Two-mode Rabi model: lowest level of a sector

A doublet (σz = ±1, σ₊ = σ₋† = |↑⟩⟨↓|) couples to untruncated oscillators a and b. In units of a's quantum,
H = a†a + b†b + 1.5σz + 0.4(ab + a†b†)(σ₊ + σ₋).
Enclose the lowest energy E among the states that H connects to |0,0,↓⟩ (no quanta in a, none in b).

Bounds are rounded outwards (lower ones down, upper ones up). Gaps, misses and percentage errors come from the printed numbers.

abσ₊ annihilates |0,0,↓⟩, and a†b†σ₊ and a†b†σ₋ alternately generate |0,0,↓⟩, |1,1,↑⟩, |2,2,↓⟩, |3,3,↑⟩, |4,4,↓⟩, …. In this chain d(n) = ⟨n|H|n⟩ and β(n) = ⟨n−1|H|n⟩², counting sites from 0.
|2j,2j,↓⟩: d(2j) = 2j + 2j − 1.5 = 4j − 1.5, β(2j) = 0.16(2j)².
|2j+1,2j+1,↑⟩: d(2j+1) = (2j+1) + (2j+1) + 1.5 = 4j + 3.5, β(2j+1) = 0.16(2j+1)².
Thus d = −1.5, 3.5, 2.5, 7.5, 6.5, 11.5, 10.5, 15.5, … and β = 0, 0.16, 0.64, 1.44, 2.56, 4, 5.76, 7.84, ….

For any weight q > 0, a link can lower the energy by at most qψ(n)² + (β/q)ψ(n−1)², by a completed square. So H ≥ diag R, with R(n) = d(n) − q(n) − β(n+1)/q(n+1) and q(0) = 0. The weights q(2j) = 1.6(2j) and q(2j+1) = 1.6(2j+1) give
R(2j) = 4j − 1.5 − 1.6(2j) − 0.1(2j+1) = 0.6j − 1.6,
R(2j+1) = 4j + 3.5 − 1.6(2j+1) − 0.1(2j+2) = 0.6j + 1.7.
So R = −1.6, 1.7, −1, 2.3, −0.4, … and E ≥ R(0) = −1.6.

Now keep sites 0 to 3 exact. Beyond site 3, R(n) ≥ R(4) = −0.4 ≥ x = −1.533, so there the pivots of H − x, eliminated inwards by p(n) = d(n) − x − β(n+1)/p(n+1), are at least q(n). From q(4) = 6.4, rounding down:
p(3): 9.033 − 2.56/6.4 → 8.633
p(2): 4.033 − 1.44/8.633 → 3.8661
p(1): 5.033 − 0.64/3.8661 → 4.8674
p(0): 0.033 − 0.16/4.8674 → 0.0001
All are positive, so E ≥ −1.533. The state ψ = (50, −4, 1) has Σψ² = 2517 and Σdψ² = −3750 + 56 + 2.5 = −3691.5, and the links subtract 2(200√0.16 + 4√0.64) ≥ 166.4, so ⟨H⟩ ≤ (−3691.5 − 166.4)/2517 ≤ −1.5327.

The coupling lowers the level by S = d(0) − E ≈ 0.0329. Each row is a separate certificate, whose pivots keep more digits than the worked ones.
last site kept | lower (pivots) | upper (chain cut there) | gap/S | time
1 | −1.5332 | −1.5317 | 0.046 | 3 ms
2 | −1.532912 | −1.532826 | 0.0026 | 3 ms
3 | −1.5328723 | −1.5328701 | 6.7e-5 | 4 ms
4 | −1.53287191 | −1.53287178 | 4.0e-6 | 4 ms
5 | −1.5328718619 | −1.5328718583 | 1.1e-7 | 3 ms

The bound −1.6 misses by 204% of S, of which 33% is ⟨R⟩ − R(0) and 67% the dropped squares. Uncertified, ⟨a†a⟩ ≈ 0.00730, ⟨b†b⟩ ≈ 0.00730 and ⟨σz⟩ ≈ −0.987.

Second-order perturbation theory about site 0 gives −1.5 − 0.16/5 ≈ −1.53200, which is too high by 2.7% of S. Fourth order adds (0.16/5²)(0.16/5 − 0.64/4) ≈ −0.00082, and the sum, −1.53282, is too high by 0.16% of S. Without the odd links (rotating-wave approximation) the lowest level is the unpaired |0,0,↓⟩, at −1.5, which is too high by 100% of S.

With the couplings scaled by λ, new round weights, and the miss and S taken from each row's upper bound:
λ | bound from the least R | E | its miss/S
0.25 | −1.50625 | [−1.50201, −1.50200] | 213%
0.5 | −1.52500 | [−1.50806, −1.50805] | 211%
1.5 | −1.7250 | [−1.5769, −1.5768] | 193%
2 | −1.900 | [−1.646, −1.645] | 176%